Anisotropic two-mode Rabi model with a Stark term and a Kerr term: third level of a sector

A doublet (σz = ±1, σ₊ = σ₋† = |↑⟩⟨↓|) couples to untruncated oscillators a and b. In units of a's quantum,
H = a†a + 0.5b†b + 1.5σz − 0.5σz a†a + 0.02a†²a² + 0.1(abσ₊ + a†b†σ₋) + 0.4(a†b†σ₊ + abσ₋).
Enclose the third-lowest eigenvalue E among the states that H connects to |0,0,↓⟩ (no quanta in a, none in b).

Bounds are rounded outwards (lower ones down, upper ones up). Gaps come from the printed numbers.

abσ₊ annihilates |0,0,↓⟩, and a†b†σ₊ and a†b†σ₋ alternately generate |0,0,↓⟩, |1,1,↑⟩, |2,2,↓⟩, |3,3,↑⟩, |4,4,↓⟩, …. In this chain d(n) = ⟨n|H|n⟩ and β(n) = ⟨n−1|H|n⟩², counting sites from 0.
|2j,2j,↓⟩: d(2j) = 2j + 0.5(2j) − 1.5 + 0.5(2j) + 0.02(2j)(2j−1) = 0.08j² + 3.96j − 1.5, β(2j) = 0.01(2j)².
|2j+1,2j+1,↑⟩: d(2j+1) = (2j+1) + 0.5(2j+1) + 1.5 − 0.5(2j+1) + 0.02(2j+1)(2j) = 0.08j² + 2.04j + 2.5, β(2j+1) = 0.16(2j+1)².
Thus d = −1.5, 2.5, 2.54, 4.62, 6.74, 6.9, 11.1, 9.34, … and β = 0, 0.16, 0.04, 1.44, 0.16, 4, 0.36, 7.84, ….

For any weight q > 0, a link can lower the energy by at most qψ(n)² + (β/q)ψ(n−1)², by a completed square. So H ≥ diag R, with R(n) = d(n) − q(n) − β(n+1)/q(n+1) and q(0) = 0. For the tail, q(2j) = 0.625(2j) and q(2j+1) = 0.625(2j+1) give
R(2j) = 0.08j² + 3.96j − 1.5 − 0.625(2j) − 0.256(2j+1) = 0.08j² + 2.198j − 1.756,
R(2j+1) = 0.08j² + 2.04j + 2.5 − 0.625(2j+1) − 0.016(2j+2) = 0.08j² + 0.758j + 1.843.
Beyond site 5, R(n) ≥ R(7) = 4.837 ≥ x = 2.59, so there the pivots of H − x, eliminated inwards by p(n) = d(n) − x − β(n+1)/p(n+1), are at least q(n). From q(6) = 3.75, rounding down:
p(5): 4.31 − 0.36/3.75 → 4.214
p(4): 4.15 − 4/4.214 → 3.2
p(3): 2.03 − 0.16/3.2 → 1.98
p(2): −0.05 − 1.44/1.98 → −0.778
p(1): −0.09 + 0.04/0.778 → −0.039
p(0): −4.09 + 0.16/0.039 → 0.012
With two negative pivots, Sylvester's law of inertia allows at most two levels below x, so E ≥ 2.59.

Cutting the chain after site 5 can only raise each level (Ritz). At x = 2.592, rounding up:
p(5): 4.308 → 4.308
p(4): 4.148 − 4/4.308 → 3.22
p(3): 2.028 − 0.16/3.22 → 1.979
p(2): −0.052 − 1.44/1.979 → −0.779
p(1): −0.092 + 0.04/0.779 → −0.04
p(0): −4.092 + 0.16/0.04 → −0.092
Three are negative, so E < 2.592.

Likewise, with more digits and enough sites to converge, for levels 1 to 4:
level | uncoupled | lower | upper
1 | −1.5 | −1.5398 | −1.5397
2 | 2.5 | 1.9313 | 1.9314
3 | 2.54 | 2.5905 | 2.5906
4 | 4.62 | 4.6531 | 4.6532
Levels 2 and 3 stay at least 0.659 apart.

Levels 2 to 4 have the mean spacing D ≈ 1.36. Each row is a separate certificate, whose pivots keep more digits than the worked ones.
last site kept | lower (pivots) | upper (chain cut there) | gap/D | time
2 | 2.58 | 2.74 | 0.12 | 4 ms
3 | 2.5902 | 2.5917 | 0.0011 | 4 ms
4 | 2.59040 | 2.59079 | 2.9e-4 | 5 ms
5 | 2.5905289 | 2.5905362 | 5.4e-6 | 4 ms
6 | 2.59053219 | 2.59053305 | 6.3e-7 | 6 ms
7 | 2.590532531 | 2.590532543 | 8.8e-9 | 5 ms

The uncertified eigenvector's largest weights are 90.9% on |1,1,↑⟩, 6.0% on |2,2,↓⟩ and 2.2% on |3,3,↑⟩, with ⟨a†a⟩ ≈ 1.10, ⟨b†b⟩ ≈ 1.10 and ⟨σz⟩ ≈ 0.862.